The two lowest Pᵉ levels of three bosons on a centre of charge 10, by Lehmann's method

Three identical spinless bosons of unit mass and charge −1 move around a fixed charge Z = 10. In the continuum and in atomic units, H = Σᵢ(pᵢ²/2 − 10/rᵢ) + Σᵢ<ⱼ 1/rᵢⱼ. The sector Pᵉ has L = 1 and even parity, with multiplets at E₁ ≤ E₂ ≤ …. Enclose E₁ and E₂.

Bounds and ranges are rounded outwards (lower ends down, upper ends up), with c and η rounded up. Gaps and the last table's ranges come from the printed numbers.

For a large nuclear charge Z, first-order perturbation theory gives:
order as Z → ∞ | configuration | energy | at Z = 10
1 | 1s2p3p | −(49/72)Z² + 0.4544Z | −63.51
2 | 1s2p4p | −(21/32)Z² + 0.3744Z | −61.88
3 | 1s2p5p | −(129/200)Z² + 0.3347Z | −61.15

Lehmann's method needs a proved count of the Pᵉ levels below some ρ. Bazley's inequality 1/r₁₂ ≥ P(P r₁₂ P)⁻¹P gives solvable Hamiltonians below H, where P projects on pairs from a set of hydrogenic and compact Slater-type orbitals. All omitted orbitals of each l are lowered to the first of them (marked ≥) and feel no repulsion, so the lowest state that uses one is infinitely degenerate, and caps every bound.
orbitals | states | cap (core + omitted orbitals) | E₁ ≥ | E₂ ≥ | E₃ ≥
no repulsion | – | – | −68.056 | −65.625 | −64.5
1s, 2p–5p | 6 | P° + ≥6p at −61.809 | −64.346 | −62.586 | −61.809
1s, 2p–6p + 2 compact | 30 | P° + ≥7p at −61.246 | −64.080 | −62.358 | −61.584
1s, 2p–6p + 14 compact | 615 | P° + ≥7p at −61.116 | −63.887 | −62.187 | −61.425
1s, 2p–7p, 3d + 25 compact | 2925 | P° + ≥8p at −60.863 | −63.862 | −62.167 | −61.404

From above, 450 Gaussians exp(−Σ aᵢⱼ rᵢ·rⱼ) times one component of u × v, with u and v linear in the rᵢ, projected on Pᵉ, give E₁ ≤ −63.830736 and E₂ ≤ −62.13756. E₁ and E₂ are at least 1.6 apart; E₂ and E₃ are at least 0.73 apart. So exactly two levels lie below ρ = −61.404.

If (H − x)(H − ρ)/(H + c) is negative on a j-dimensional trial space, with H + c > 0, at least j levels lie between x and ρ. For normalized Ritz vectors ψᵢ with values Uᵢ, the inverse is needed only on Rᵢ = (H − Uᵢ)ψᵢ, and only from above (Goerisch). Split H into kinetic and potential energy, T + V. In this sector H ≥ −63.862, so a dilation gives 0.84T + V ≥ −63.862/0.84. Hence H + c ≥ 0.16(T + 40) for c = 82.5 ≥ 0.16 × 40 + 63.862/0.84. Heat kernels then give a matrix η ≥ ⟨Rᵢ,(T + 40)⁻¹Rⱼ⟩. As (ρ + c)/0.16 ≤ 132, level i loses about 132ηᵢᵢ/(ρ − Uᵢ) while that is well below the spacings. Otherwise a higher vector's loss can drag down the levels beneath it. The proved bounds solve the whole 2×2 problem, in ball arithmetic.
10 Gaussians (1.1 s):
  U₁ = −63.569, ‖R₁‖² = 1370, η₁₁ = 0.196, proved E₁ ≥ −77.7
  U₂ = −61.832, ‖R₂‖² = 1380, η₂₂ = 0.220, proved E₂ ≥ −70.87
30 Gaussians (4.2 s):
  U₁ = −63.818, ‖R₁‖² = 313, loss ≈ 132 × 0.00654/2.41 = 0.36, proved E₁ ≥ −64.169
  U₂ = −62.122, ‖R₂‖² = 533, loss ≈ 132 × 0.0104/0.718 = 1.9, proved E₂ ≥ −63.86
80 Gaussians (10 s):
  U₁ = −63.8302, ‖R₁‖² = 128, loss ≈ 132 × 4.31×10⁻⁴/2.43 = 0.023, proved E₁ ≥ −63.8538
  U₂ = −62.1369, ‖R₂‖² = 125, loss ≈ 132 × 5.34×10⁻⁴/0.733 = 0.096, proved E₂ ≥ −62.2325
200 Gaussians (37 s):
  U₁ = −63.83072, ‖R₁‖² = 29.6, loss ≈ 132 × 2.06×10⁻⁵/2.43 = 0.0011, proved E₁ ≥ −63.83184
  U₂ = −62.13754, ‖R₂‖² = 30.3, loss ≈ 132 × 3.17×10⁻⁵/0.734 = 0.0057, proved E₂ ≥ −62.14325
450 Gaussians (140 s):
  U₁ = −63.830736, ‖R₁‖² = 10.5, loss ≈ 132 × 6.79×10⁻⁶/2.43 = 3.7×10⁻⁴, proved E₁ ≥ −63.831105
  U₂ = −62.13756, ‖R₂‖² = 13.2, loss ≈ 132 × 1.07×10⁻⁵/0.734 = 0.0019, proved E₂ ≥ −62.13949

Lower bounds with 450 Gaussians, and gaps relative to binding energies of about 3.78 and 2.08:
method | E₁ | E₂
comparison Hamiltonian | −63.862 (0.83%) | −62.167 (1.4%)
Lehmann without the weight 1/(H + c) | −80.2 (433%) | −68.08 (286%)
one vector, ρ = the next comparison level | −63.831253 (0.014%) | −62.13949 (0.093%)
one vector, ρ = the bound just proved for the level above | −63.831245 (0.013%) | −62.13949 (0.093%)
both vectors together | −63.831105 (0.0098%) | −62.13949 (0.093%)
For E₁, moving ρ from −62.167 to −61.404 by including the higher vector narrows the gap by a factor of 1.4.

A core with L = 0 and even parity can't couple with a free boson to Pᵉ. The Pᵉ continuum starts at the lowest P° level of two bosons, which a separate calculation puts in [−60.05576, −60.05567]. The best enclosures follow, with each binding energy also written as 32/ν². The last two columns are the trial states', and uncertified.
i | Eᵢ | Eᵢ − E₁ | binding | ν | ⟨Σrᵢ⟩ | repulsion
1 | [−63.831105, −63.830736] | 0 | [3.77497, 3.77544] | [2.91132, 2.91151] | 2.20 | 3.909
2 | [−62.13949, −62.13756] | [1.6912, 1.6936] | [2.0818, 2.0839] | [3.9186, 3.9207] | 3.48 | 3.233